Extinction rate of a population with infection, one-way infection and death by isolation

Each site of an infinite chain is empty (0) or holds a particle (1). Strings of adjacent sites change as follows:
1 → 0 at rate 1
10 → 11 and 01 → 11 at rate 0.5 each
10 → 11 at rate 0.5
010 → 000 at rate 2
Bound the gap α above the empty state: the supremum of the rates at which the mean particle number decays exponentially from every finite start.

Bounds are rounded outwards (lower ones down, upper ones up). Percentages come from the printed bounds.

Let [w] count the occurrences of a pattern w, with * for any site, and let a prime denote the expected rate of change. Empty sites can be eliminated, as in [10] = [1] − [11]. Then
[1]′ = −1.5[1] + 2.5[11] − 2[111]
[11]′ = 1.5[1] − 3.5[11] + 1.5[1*1] − 1.5[111]
[1*1]′ = 1.5[11] − 6[1*1] + 2.5[111] + 1.5[1**1] + 1.5[1*11] + [11*1] − 4[1111]
[111]′ = 1.5[11] + 1.5[1*1] − 6[111] + [1*11] + 0.5[11*1] − 1.5[1111]

Lower bounds. These equations need not close. It is enough to find a combination F, at least a multiple of the particle number, with F′ ≤ −γF in every finite configuration; then α ≥ γ.
- F = [1] has F′ = −1.5[1] + 2.5[11] − 2[111]. On the configurations 1, 11, 101, 111, 1001, 1011, 1101, 1111, −F′/F is 1.50, 0.25, 1.50, 0.50, 1.50, 0.67, 0.67, 0.63. In general −F′ − 0.25F = 1.25[010] + 0.75[111] ≥ 0, so α ≥ 0.25.
- F = 50[1] + 29[11] + [1*1] − 26[111] = 50[1] + 4[11] + 25[011] + [101] has F′ = −31.5[1] − 14[11] − 1.5[1*1] + 15[111] + 1.5[1**1] − 24.5[1*11] − 12[11*1] + 35[1111]. On the configurations 1, 11, 101, 111, 1001, 1011, 1101, 1111, −F′/F is 0.63, 0.60, 0.64, 0.60, 0.62, 0.74, 0.67, 0.59. In general −F′ − 0.58F = 0.34[1] + 3.08[101] + 0.34[111] + 1.5[0001] + 0.66[0010] + 22.34[1011] + 10.5[1101] ≥ 0, so α ≥ 0.58.

Upper bounds. Ending the process once its particles span more than 3 sites only speeds the decay. The shapes 1, 11, 101, 111 then have the generator G = [[−4.5,1.5,0,0], [2,−3.5,0,1.5], [6,0,−9,1.5], [0,2,1,−4.5]]. The vector f = (19, 40, 21, 32) has −Gf = (25.5, 54, 27, 43) ≤ 1.35f, so α ≤ 1.35. Widths 2, 4, 6, 9, 12 with f optimized give 2.20, 0.980, 0.720, 0.634, 0.6188 (the last in 4 s).

An F with F′ ≥ −γF likewise gives α ≤ γ. Linear programs over the patterns up to each length, verified in integers, give:
length | α ≥ | α ≤ | seconds
1 | 0.250 | 1.50 | 0.2
2 | 0.250 | 1.18 | 0.2
3 | 0.592 | 0.727 | 0.2
4 | 0.6110 | 0.669 | 0.2
5 | 0.6145 | 0.642 | 0.3
6 | 0.6152 | 0.630 | 0.6
8 | 0.6155 | 0.6197 | 9

So 0.6155 ≤ α ≤ 0.6188, a width of 0.53% of the upper bound. Counts of single sites reach 40% of the upper bound.